Classical Heisenberg spins on the 1/5-depleted square lattice, with J₁, J₁′ and J₂

The infinite 1/5-depleted square lattice consists of the integer points (x, y) with x + 2y not divisible by 5, with metric R² = x² + y². Each site has a classical unit vector S in three dimensions, and H = Σ J Sᵢ·Sⱼ, counting each pair once, with couplings labelled by symmetry class.

class | R² | example | pairs per site
1 | 1 | (1,0) to (2,0) | 1
1′ | 1 | (0,1) to (1,1) | 1/2
2 | 2 | (1,0) to (0,1), ends share no class-1 neighbours | 1

Bound the ground-state energy per site, E₀, for (J₁, J₁′, J₂) = (3, 2, 2), (−5, 2, −4), (−6, −2, 1) and (5, −1, −1).

Decimal bounds are rounded outwards (lower ones down, upper ones up). Gaps come from the printed bounds.

The Luttinger–Tisza method relaxes |S| = 1 on every site to ⟨|S|²⟩ = 1 on average. The energy is then a quadratic form in Fourier modes, so E₀ ≥ min λ(k), where λ is the lowest eigenvalue of Λ = ½ Σ J e^(ik·r), summed over the separations r from one sublattice to another. Here k·r = ux + vy, and the sublattices are those of (0,1), (0,2), (1,0) and (1,1). The nonzero upper entries are
Λ₁₂ = Λ₃₄ = (1/2)J₁ e^(iv) + (1/2)J₂ e^(i(−u−v))
Λ₁₃ = Λ₂₄ = (1/2)J₁ e^(−iu) + (1/2)J₂ e^(i(u−v))
Λ₁₄ = (1/2)J₁′ e^(iu)
Λ₂₃ = (1/2)J₁′ e^(iv)

Symmetric points of the zone, with some exact eigenvalues, are:
k₁ = (0°, 0°): (J₁′ − 2J₁ − 2J₂)/2, −J₁′/2 (×2), (2J₁ + J₁′ + 2J₂)/2
k₂ = (36°, 72°)
k₃ = (108°, 36°): (2J₁ − J₁′ − 2J₂)/2, (2J₂ − 2J₁ − J₁′)/2, J₁′/2 (×2)

For (3, 2, 2), in terms of each class's mean C = ⟨Sᵢ·Sⱼ⟩, the energy per site is E = 3C₁ + C₁′ + 2C₂ ≥ −6. A squared sum of the spins a, b, c, … of a cluster is never negative, and averaging it over the cluster's symmetry images constrains these means. Brackets give the classes of its pairs. Elaborate squares can do better than simple ones, but are listed only where they match the best bound from λ.
On the right triangle a (1,0), b (0,1), c (1,1) [ac in class 1; bc in 1′; ab in 2], ⟨|2a + b + c|²⟩ = 6 + 4C₁ + 2C₁′ + 4C₂, so L₁ = 3 + 2C₁ + C₁′ + 2C₂ ≥ 0. So E + 4 = L₁ + (1 + C₁) ≥ 0.
In floating point, λ = −4, −3.1623, −2 at the symmetric points. The least found is −4, at k₁.
Collinear spins at azimuth k·r + φ on the site at r (one φ for each sublattice), with k = (0°, 0°), φ = (0°, 180°, 180°, 0°), all at polar angle 90° (as whenever none is given), have C = (−1, 1, −1) and E = −4. So E₀ = −4. Relative to the size of the upper bound, the gaps were 50% (bonds) and 0 (squares). The lower bound used only ⟨|S|²⟩ = 1, so it holds for every mode. The uniform mode has eigenvalue 6, so at magnetization M, E ≥ −4 + 10M², and a field h ≥ 20, which adds −hM, saturates the spins.

For (−5, 2, −4), E = −5C₁ + C₁′ − 4C₂ ≥ −10.
On the sites of L₁, ⟨|b + c − 2a|²⟩ = 6 − 4C₁ + 2C₁′ − 4C₂, so L₂ = 3 − 2C₁ + C₁′ − 2C₂ ≥ 0. So E + 8 = L₂ + 3(1 − C₁) + 2(1 − C₂) ≥ 0.
Here λ = −8, −5.0990, −2 at the symmetric points. The least found is −8, at k₁.
Collinear spins with k = (0°, 0°), φ = (0°, 0°, 0°, 0°) have C = (1, 1, 1) and E = −8. So E₀ = −8. The gaps were 25% (bonds) and 0 (squares).

For (−6, −2, 1), E = −6C₁ − C₁′ + C₂ ≥ −8.
On the sites of L₁, L₃ = ⟨|a + b − c|²⟩ = 3 − 2C₁ − 2C₁′ + 2C₂ ≥ 0. So E + 13/2 = (1/2)L₃ + 5(1 − C₁) ≥ 0.
Here λ = −6, −6.0828, −6 at the symmetric points. The least found is −73/12, at k = (59.8°, 10.2°). A grid of N steps along each reciprocal period misses at most B(2π/N)²/8, where B sums bounds on Λ's second derivatives in those phases. With B = 48/25, the grids N = 8, 64, 4096 (refined only where needed, in interval arithmetic) have the least λ = −6.0830, −73/12, −73/12, and so prove E₀ ≥ −6.24, −6.0857, −6.0834, in 7 s.
Coplanar spins with k = (58.8°, 13.2°), φ = (0°, −22.8°, 49.2°, 26.4°) have C = (0.98600, 0.08368, −0.08368) and E ≤ −6.0833. So −6.0834 ≤ E₀ ≤ −6.0833. The gaps were 32% (bonds), 6.8% (squares) and 0.0016% (Luttinger–Tisza, all from the grid and rounding).

For (5, −1, −1), E = 5C₁ − (1/2)C₁′ − C₂ ≥ −13/2.
On the sites of L₁, ⟨|2a − b + c|²⟩ = 6 + 4C₁ − 2C₁′ − 4C₂, so L₄ = 3 + 2C₁ − C₁′ − 2C₂ ≥ 0. So E + 11/2 = (1/2)L₄ + 4(1 + C₁) ≥ 0.
Here λ = −9/2, −5.0249, −11/2 at the symmetric points. The least found is −11/2, at k₃.
Collinear spins with k = (108°, 36°), φ = (0°, 144°, −72°, 72°) have C = (−1, −1, 1) and E = −11/2. So E₀ = −11/2. The gaps were 18% (bonds) and 0 (squares).